A ladder of bounds on the lowest ¹Σ⁺, ³Σ⁺ and ³Π levels of LiHe₃⁷⁺ (line with spacings R, 2R and R, R = 1 bohr)

Two electrons move in the continuum around fixed nuclei: Li, He(1), He(2) and He(3) lie on a line in that order, with spacings R, 2R and R, where R = 1. In atomic units Ĥ = h₁ + h₂ + 1/r₁₂, with h = −∇²/2 − 3/r_Li − 2/r_He(1) − 2/r_He(2) − 2/r_He(3). Energies omit the nuclear repulsion, 4/1 + 6/1 + 4/2 + 4/3 + 6/3 + 6/4 ≈ 16.833. The point group is C∞v, of whose rotations about the z axis only multiples of 45° are used to sort the states. In each of the sectors ¹Σ⁺ (totally symmetric), ³Σ⁺ and ³Π (transforming like x), the levels are E₀ ≤ E₁ ≤ …, with each multiplet counted once. Enclose E₀.

Bounds are rounded outwards (lower ones and ρ down, upper ones up). Percentage gaps come from the printed numbers.

The simplest bound unites the centres. With the hydrogen-like g_A = −∇²/2 − 9/r_A, h = (1/3)g_Li + (2/9)g_He(1) + (2/9)g_He(2) + (2/9)g_He(3), so dropping the repulsion and filling each g's shells gives at least −81 for singlets (1s²) and −50.625 for triplets (1s 2s). The states of h below −2.4 are counted by the eigenvalues above 1 of its Birman–Schwinger kernel. Expanding that in 1540 Sturmians, with a bound on the rest, shows that eigenvalue number 17 is at most 0.97, so there are only 16: 8×σ + 3×π + δ. Gaussian orbitals |i⟩ approximate those, and 3×π + 4×σ more, marked °, allow for correlation. Bounds on their residuals prove h ≥ Σ eᵢ|i⟩⟨i| − 2.4(1 − P), where P projects on all 26. These are the main ones used below, with their radius about the centre of charge, their mean inverse distance from each kind of centre (which shows where they sit) and their e:

orbital | √⟨r²⟩ | ⟨1/r_Li⟩ | ⟨1/r_He(1)⟩ | ⟨1/r_He(2)⟩ | ⟨1/r_He(3)⟩ | e
1σ | 1.68 | 2.71 | 1.33 | 0.36 | 0.27 | −7.899
2σ | 1.68 | 0.35 | 0.51 | 1.87 | 1.38 | −6.172
3σ | 1.34 | 1.33 | 1.91 | 0.55 | 0.44 | −5.682
4σ | 1.96 | 0.38 | 0.56 | 1.21 | 1.57 | −4.424
1π | 1.7 | 0.83 | 0.89 | 0.44 | 0.32 | −3.908
2π | 2.0 | 0.44 | 0.49 | 0.78 | 0.64 | −3.375
3π | 2.3 | 0.55 | 0.55 | 0.53 | 0.51 | −2.696
4π° | 1.9 | 0.73 | 1.00 | 0.51 | 0.36 | −2.194

¹Σ⁺ has 12·13/2 (σ⊗σ) + 6·7/2 (π⊗π) + 1·2/2 (δ⊗δ) = 100 configurations. ³Σ⁺ has 12·11/2 (σ⊗σ) + 6·5/2 (π⊗π) = 81 configurations. ³Π has 12·6 (σ⊗π) + 6·1 (π⊗δ) = 78 configurations. Without repulsion a configuration has its bare energy, the sum of its e. A state with an electron outside P is only known to lie above −7.899 − 2.4 = −10.299, a ceiling on every bound from these orbitals. Bazley's projection restores part of the repulsion: by Cauchy–Schwarz, 1/r₁₂ is at least the operator that is (Q r₁₂ Q)⁻¹ on a set Q of configurations and 0 elsewhere, so that replacement lowers every level.

Alone in Q, a configuration is lifted by 1/⟨r₁₂⟩, which is less than its true ⟨1/r₁₂⟩, while the others stay at their bare energies. The lowest few are:

sector | configuration | bare | ⟨r₁₂⟩ | bare + 1/⟨r₁₂⟩ | ⟨1/r₁₂⟩
¹Σ⁺ | (1σ)² | −7.899 − 7.899 = −15.798 | 0.7930 | −14.54 | 1.72
¹Σ⁺ | 1σ 2σ | −7.899 − 6.172 = −14.071 | 3.060 | −13.74 | 0.379
¹Σ⁺ | 1σ 3σ | −7.899 − 5.682 = −13.581 | 1.146 | −12.71 | 1.39
¹Σ⁺ | (2σ)² | −6.172 − 6.172 = −12.344 | 1.123 | −11.45 | 1.25
³Σ⁺ | 1σ 2σ | −7.899 − 6.172 = −14.071 | 3.077 | −13.75 | 0.355
³Σ⁺ | 1σ 3σ | −7.899 − 5.682 = −13.581 | 1.437 | −12.89 | 0.848
³Σ⁺ | 1σ 4σ | −7.899 − 4.424 = −12.323 | 3.190 | −12.01 | 0.374
³Σ⁺ | 2σ 3σ | −6.172 − 5.682 = −11.854 | 2.582 | −11.47 | 0.434
³Π | 1σ 1π | −7.899 − 3.908 = −11.807 | 1.584 | −11.18 | 0.761
³Π | 1σ 2π | −7.899 − 3.375 = −11.274 | 2.880 | −10.93 | 0.426
³Π | 1σ 3π | −7.899 − 2.696 = −10.595 | 2.561 | −10.20 | 0.521
³Π | 1σ 4π° | −7.899 − 2.194 = −10.093 | 1.863 | −9.56 | 0.711

With Q made of all configurations of the lowest orbitals (22 s in all), each sector's first two levels are bounded as follows:

orbitals | size of Q in ¹Σ⁺ | E₀ ≥ | E₁ ≥ | size of Q in ³Σ⁺ | E₀ ≥ | E₁ ≥ | size of Q in ³Π | E₀ ≥ | E₁ ≥
1 | 1 | −14.537 | −14.071 | 0 | −14.071 | −13.581 | 0 | −11.807 | −11.274
2 | 3 | −14.536 | −13.742 | 1 | −13.746 | −13.581 | 0 | −11.807 | −11.274
3 | 6 | −14.492 | −13.734 | 3 | −13.739 | −12.842 | 0 | −11.807 | −11.274
4 | 10 | −14.489 | −13.729 | 6 | −13.734 | −12.828 | 0 | −11.807 | −11.274
8 | 13 | −14.482 | −13.729 | 7 | −13.734 | −12.828 | 8 | −11.183 | −10.871
11 | 31 | −14.449 | −13.728 | 22 | −13.733 | −12.807 | 14 | −11.178 | −10.867
16 | 43 | −14.443 | −13.728 | 31 | −13.733 | −12.803 | 27 | −11.174 | −10.853
21 | 61 | −14.433 | −13.728 | 46 | −13.733 | −12.801 | 50 | −11.160 | −10.844
26 | 100 | −14.355 | −13.727 | 81 | −13.733 | −12.774 | 78 | −11.152 | −10.831

For a normalized ψ of K symmetrized correlated Gaussians, λ = ⟨Ĥ⟩ is an upper bound and r = (Ĥ − λ)ψ is the residual. If λ < ρ ≤ E₁, then (Ĥ − E₀)(Ĥ − ρ) ≥ 0, which gives Temple's E₀ ≥ λ − ‖r‖²/(ρ − λ). Even with half its kinetic energy, h is certified to stay above −15.5. So with T the electrons' kinetic energy and any s > 0, Ĥ + c ≥ (T + s)/2 for c = 31 + s/2. Dividing the product by Ĥ + c discounts the residual's short wavelengths, and gives the weighted bound E₀ ≥ λ − μ(ρ + c)/(ρ − λ) for a certified μ ≥ 2⟨r|(T + s)⁻¹|r⟩. Both norms are rounded up far enough to cover the rounding of λ.

¹Σ⁺ has ρ = −13.727, s = 5 and c = 33.5:

K | λ | ‖r‖² | μ | Temple's bound | weighted bound | seconds
4 | −14.072 | 25.7 | 0.270 | −88.6 | −29.547 | 0.2
8 | −14.192 | 18.6 | 0.0976 | −54.2 | −18.343 | 0.4
16 | −14.228 | 9.65 | 0.0239 | −33.5 | −15.172 | 0.8
32 | −14.237 | 5.94 | 0.00576 | −25.9 | −14.461 | 1.6
64 | −14.2398 | 2.38 | 0.000938 | −18.89 | −14.2760 | 3.9
128 | −14.24022 | 1.04 | 9.36×10⁻⁵ | −16.27 | −14.24383 | 12
256 | −14.240261 | 0.416 | 8.27×10⁻⁶ | −15.051 | −14.240580 | 52

In the last row ρ − λ = 0.513261, so the weighted bound subtracts 8.27×10⁻⁶·19.773/0.513261 ≤ 0.000319.

³Σ⁺ has ρ = −12.774, s = 10 and c = 36:

K | λ | ‖r‖² | μ | Temple's bound | weighted bound | seconds
4 | −13.408 | 28.0 | 0.453 | −57.6 | −30.004 | 0.2
8 | −13.603 | 20.2 | 0.176 | −38.0 | −18.534 | 0.3
16 | −13.692 | 11.5 | 0.0551 | −26.3 | −15.087 | 0.7
32 | −13.718 | 7.79 | 0.0138 | −21.98 | −14.058 | 1.9
64 | −13.7242 | 3.61 | 0.00202 | −17.53 | −13.7736 | 4.9
128 | −13.72504 | 1.46 | 0.000216 | −15.27 | −13.73032 | 14
256 | −13.725118 | 0.523 | 1.95×10⁻⁵ | −14.275 | −13.725595 | 50

In the last row ρ − λ = 0.951118, so the weighted bound subtracts 1.95×10⁻⁵·23.226/0.951118 ≤ 0.000477.

³Π has ρ = −10.831, s = 10 and c = 36 (its Gaussians also reach ³Φ, which Bazley's bound puts above −10.299):

K | λ | ‖r‖² | μ | Temple's bound | weighted bound | seconds
4 | −10.915 | 15.6 | 0.140 | −196.7 | −52.864 | 0.4
8 | −11.052 | 13.5 | 0.101 | −72.2 | −22.555 | 0.8
16 | −11.112 | 8.23 | 0.0378 | −40.5 | −14.498 | 1.7
32 | −11.133 | 4.90 | 0.00907 | −27.4 | −11.889 | 4.0
64 | −11.137 | 2.60 | 0.00184 | −19.64 | −11.289 | 8.1
128 | −11.1383 | 1.12 | 0.000310 | −14.79 | −11.1637 | 23
256 | −11.13846 | 0.653 | 6.33×10⁻⁵ | −13.27 | −11.14365 | 96

In the last row ρ − λ = 0.30746, so the weighted bound subtracts 6.33×10⁻⁵·25.169/0.30746 ≤ 0.00519.

Here are the lower bounds together. In brackets is each one's gap to the best upper bound, relative to the ionization energy (the ion's ground energy, from a separate trial function, less this level's upper bound: −7.896 + 14.240 = 6.344 for ¹Σ⁺, −7.896 + 13.725 = 5.829 for ³Σ⁺, −7.896 + 11.138 = 3.242 for ³Π).

method | ¹Σ⁺ | ³Σ⁺ | ³Π
united centres | −81 (1052%) | −50.625 (633%) | −50.625 (1218%)
bare | −15.798 (25%) | −14.071 (5.9%) | −11.807 (21%)
Bazley, one configuration | −14.537 (4.7%) | −13.746 (0.36%) | −11.274 (4.2%)
Bazley, 26 orbitals | −14.355 (1.8%) | −13.733 (0.14%) | −11.152 (0.42%)
Temple | −15.051 (13%) | −14.275 (9.4%) | −13.27 (66%)
weighted | −14.240580 (0.0050%) | −13.725595 (0.0082%) | −11.14365 (0.16%)
E₀ ∈ | [−14.240580, −14.240261] | [−13.725595, −13.725118] | [−11.14365, −11.13846]

³Σ⁺ − ¹Σ⁺ is in [0.514666, 0.515462], and the first row whose bound on ³Σ⁺ proves that order is "bare". ³Π − ¹Σ⁺ is in [3.096611, 3.102120], and the first row whose bound on ³Π proves that order is "bare". Adding at least 16.833 for the centres puts ¹Σ⁺ above 2.592, at least 9.814 above separated ground-state Li⁺ + He²⁺ + He²⁺ + He²⁺ (at most −(3 − 5/16)² ≤ −7.222, by a screened 1s² trial function). Adding at least 16.833 for the centres puts ³Σ⁺ above 3.107, at least 9.607 above separated ground-state Li²⁺ + He⁺ + He²⁺ + He²⁺ (−9/2 − 2 = −6.5). The lowest triplet is ³Σ⁺, as the same methods give ³Π ≥ −11.14365 and at least −10.299 in every other sector. The last trial functions have these means, which are not bounds (Σ runs over the electrons, and equivalent centres are averaged):

state | kinetic energy | r₁₂ | 1/r₁₂ | Σ1/r_Li | Σ1/r_He(1) | Σ1/r_He(2) | Σ1/r_He(3)
¹Σ⁺ | 6.961 | 0.954 | 1.396 | 4.752 | 2.851 | 0.768 | 0.552
³Σ⁺ | 6.578 | 3.20 | 0.331 | 3.057 | 1.749 | 2.244 | 1.738
³Π | 5.530 | 2.26 | 0.545 | 3.278 | 1.997 | 0.972 | 0.722